Driven two-photon Jaynes–Cummings model with a Stark term: bounds on ⟨a†a⟩

A doublet (σz = ±1, σ₊ = σ₋† = |↑⟩⟨↓|) couples to an untruncated oscillator a. In units of a's quantum,
H = a†a + 0.5σz + 0.1σz a†a + 0.3(a²σ₊ + a†²σ₋) + 1.5(σ₊ + σ₋).
Enclose ⟨a†a⟩ in the lowest of the states that H connects to |0,↓⟩ (no quanta).

Bounds are rounded outwards (lower ones down, upper ones up), and pivots are rounded down. Widths come from the printed numbers.

a²σ₊ annihilates |0,↓⟩, and σ₊ and a†²σ₋ alternately generate |0,↓⟩, |0,↑⟩, |2,↓⟩, |2,↑⟩, |4,↓⟩, …. In this chain d(n) = ⟨n|H|n⟩ and β(n) = ⟨n−1|H|n⟩², counting sites from 0.
|2j,↓⟩: d(2j) = 2j − 0.5 − 0.1(2j) = 1.8j − 0.5, β(2j) = 0.09(2j)(2j−1).
|2j,↑⟩: d(2j+1) = 2j + 0.5 + 0.1(2j) = 2.2j + 0.5, β(2j+1) = 2.25.
Thus d = −0.5, 0.5, 1.3, 2.7, 3.1, 4.9, 4.9, 7.1, … and β = 0, 2.25, 0.18, 2.25, 1.08, 2.25, 2.7, 2.25, ….

The lowest state is a trial state for H + εa†a, whose lowest level therefore obeys E(ε) ≤ E(0) + ε⟨a†a⟩. So E(0) is needed from above, and E(±ε) from below. The state ψ = (100, −74, 13, −5, 1) has Σψ² = 15671 and Σdψ² = −5000 + 2738 + 219.7 + 67.5 + 3.1 = −1971.7, and the links subtract 2(7400√2.25 + 962√0.18 + 65√2.25 + 5√1.08) ≥ 23221.6, so ⟨H⟩ ≤ (−1971.7 − 23221.6)/15671 ≤ −1.6076. Its own value of a†a, (338 + 50 + 4)/15671 ≈ 0.0250, is no bound.

For ε = 0.05, d(2j) = 1.9j − 0.5 and d(2j+1) = 2.3j + 0.5. For any weight q > 0, a link can lower the energy by at most qψ(n)² + (β/q)ψ(n−1)², by a completed square. So H ≥ diag R, with R(n) = d(n) − q(n) − β(n+1)/q(n+1) and q(0) = 0. The weights q(2j) = 0.75(2j) and q(2j+1) = 3 give
R(2j) = 1.9j − 0.5 − 0.75(2j) − 0.75 = 0.4j − 1.25,
R(2j+1) = 2.3j + 0.5 − 3 − 0.12(2j+1) = 2.06j − 2.62.
Beyond site 4, R(n) ≥ R(6) = −0.05 ≥ x = −1.6066, so there the pivots of H − x, eliminated inwards by p(n) = d(n) − x − β(n+1)/p(n+1), are at least q(n). From q(5) = 3, rounding down:
p(4): 4.9066 − 2.25/3 → 4.1566
p(3): 4.4066 − 1.08/4.1566 → 4.1467
p(2): 3.0066 − 2.25/4.1467 → 2.4639
p(1): 2.1066 − 0.18/2.4639 → 2.0335
p(0): 1.1066 − 2.25/2.0335 → 0.0001
All are positive, so E(0.05) ≥ −1.6066.

For ε = −0.05, d(2j) = 1.7j − 0.5 and d(2j+1) = 2.1j + 0.5. The same q gives R(2j) = 0.2j − 1.25 and R(2j+1) = 1.86j − 2.62. Beyond site 4, R(n) ≥ R(6) = −0.65 ≥ x = −1.6093, and from q(5) = 3:
p(4): 4.5093 − 2.25/3 → 3.7593
p(3): 4.2093 − 1.08/3.7593 → 3.922
p(2): 2.8093 − 2.25/3.922 → 2.2356
p(1): 2.1093 − 0.18/2.2356 → 2.0287
p(0): 1.1093 − 2.25/2.0287 → 0.0002
So E(−0.05) ≥ −1.6093.

Hence ⟨a†a⟩ ≥ (−1.6066 + 1.6076)/0.05 = 0.02 and ⟨a†a⟩ ≤ (−1.6076 + 1.6093)/0.05 = 0.034. With more digits in the energies, and ⟨a†a⟩ ≈ 0.0261 as the scale:
last site kept | ε | lower | upper | width/⟨a†a⟩
2 | ±0.1 | −0.06 | 0.11 | 6.5
2 | ±0.01 | −0.73 | 0.78 | 58
2 | ±0.001 | −7.5 | 7.6 | 579
4 | ±0.1 | 0.0230 | 0.0302 | 0.28
4 | ±0.01 | 0.019 | 0.034 | 0.57
4 | ±0.001 | −0.05 | 0.10 | 5.7
8 | ±0.1 | 0.0236 | 0.0293 | 0.22
8 | ±0.01 | 0.02584 | 0.02640 | 0.021
8 | ±0.001 | 0.026084 | 0.026142 | 0.0022

The curvature −E″(0) ≈ 0.055 adds about 0.055|ε| to the width at small ε, while errors in the energies are divided by |ε|. From the row with last site 8 and ε = ±0.001, 0.026084 ≤ ⟨a†a⟩ ≤ 0.026142.